Smearing bounds for an electron gas in two bands

Point charges Z fill space on a rigid background of charge density −3/(4πr_s³), with Coulomb forces, in Hartree units. We bound the ground-state energy per particle, ε, at r_s = 0.3, 1.5, 15 and 80.

Species | Fixed share | Z | Mass | Statistics
A | 0.4 | 1 | 1 | Fermi, twelve flavours
B | 0.6 | 1 | 3 | Fermi, four flavours

Bounds are rounded outwards (lower ones down, upper ones up), and each species' trial energy is rounded up. Gaps come from the printed numbers.

Following Lieb and Narnhofer, smear each charge over a radius R, with a share Q(y) of it within yR. By Newton's theorem that lowers the repulsion, and with the self-energies Z²α/R added the electrostatic energy is positive. Here α = (1 + ∫₀¹Q²/y² dy)/2. The background costs ZβR²/(2r_s³) more, with β = ∫₀¹y² dQ. The best R = r_s∛(Zα/β) bounds the potential energy by −cZ^(5/3)/r_s, where c = (3/2)∛(α²β).

(a) The density ∝ (1 + y)(1 − y)²/y² has Q = (12/5)y − (6/5)y² − (4/5)y³ + (3/5)y⁴, so Q²/y² = 144/25 − (144/25)y − (12/5)y² + (24/5)y³ − (4/5)y⁴ − (24/25)y⁵ + (9/25)y⁶. Then 2α = 1 + 144/25 − 72/25 − 4/5 + 6/5 − 4/25 − 4/25 + 9/175 = 702/175, and β = 4/5 − 3/5 − 12/25 + 2/5 = 3/25. So ∛(α/β) = 2.557 and c ≤ 1.1767.

(b) The density ∝ y³(1 + 5y)(1 − y)² has Q = (84/13)y⁶ + (216/13)y⁷ − (567/13)y⁸ + (280/13)y⁹, so Q²/y² = (7056/169)y¹⁰ + (36288/169)y¹¹ − (48600/169)y¹² − (197904/169)y¹³ + (442449/169)y¹⁴ − (317520/169)y¹⁵ + (78400/169)y¹⁶. Then 2α = 1 + 7056/1859 + 3024/169 − 48600/2197 − 14136/169 + 147483/845 − 19845/169 + 78400/2873 = 2714913/2054195, and β = 63/13 + 168/13 − 2268/65 + 2520/143 = 357/715. So ∛(α/β) = 1.098 and c ≤ 0.9029.

(c) The density ∝ (1 + 3y)(1 − y)²/y has Q = (30/11)y² + (20/11)y³ − (75/11)y⁴ + (36/11)y⁵, so Q²/y² = (900/121)y² + (1200/121)y³ − (4100/121)y⁴ − (840/121)y⁵ + (7065/121)y⁶ − (5400/121)y⁷ + (1296/121)y⁸. Then 2α = 1 + 300/121 + 300/121 − 820/121 − 140/121 + 7065/847 − 675/121 + 144/121 = 1675/847, and β = 15/11 + 12/11 − 50/11 + 180/77 = 19/77. So ∛(α/β) = 1.588 and c ≤ 0.9338.

The uniform ball has α = β = 3/5 and c = 9/10, the best of these. Ideal Fermi seas bound the kinetic energy by (0.4 × 0.18167 + 0.6 × 0.16506)/r_s² = 0.17170/r_s². From above, fermions take the best of a Fermi sea, a polarized one and a polarized determinant of Gaussians on a bcc lattice. The species are either mixed but independent, or apart in neutral domains, and the table has each one's energy per particle.

r_s | 0.3 | 1.5 | 15 | 80
ε ≥, (a) | −2.015 | −0.7082 | −0.07769 | −0.01469
ε ≥, (b) | −1.102 | −0.5257 | −0.05944 | −0.01126
ε ≥, (c) | −1.205 | −0.5463 | −0.06150 | −0.01165
ε ≥, uniform balls | −1.093 | −0.5237 | −0.05924 | −0.01123
A mixed | 1.400 (sea) | −0.0431 (sea) | −0.02771 (crystal) | −0.00692 (crystal)
B mixed | 0.812 (sea) | −0.1397 (polarized) | −0.03877 (crystal) | −0.00850 (crystal)
ε ≤, mixed | 1.048 | −0.1010 | −0.03434 | −0.00786
A apart | 2.878 (sea) | −0.0193 (sea) | −0.03405 (crystal) | −0.00909 (crystal)
B apart | 1.366 (sea) | −0.1393 (sea) | −0.04482 (crystal) | −0.00998 (crystal)
ε ≤, apart | 1.971 | −0.0913 | −0.04051 | −0.00962
best gap/(0.9/r_s) | 71% | 70% | 31% | 14%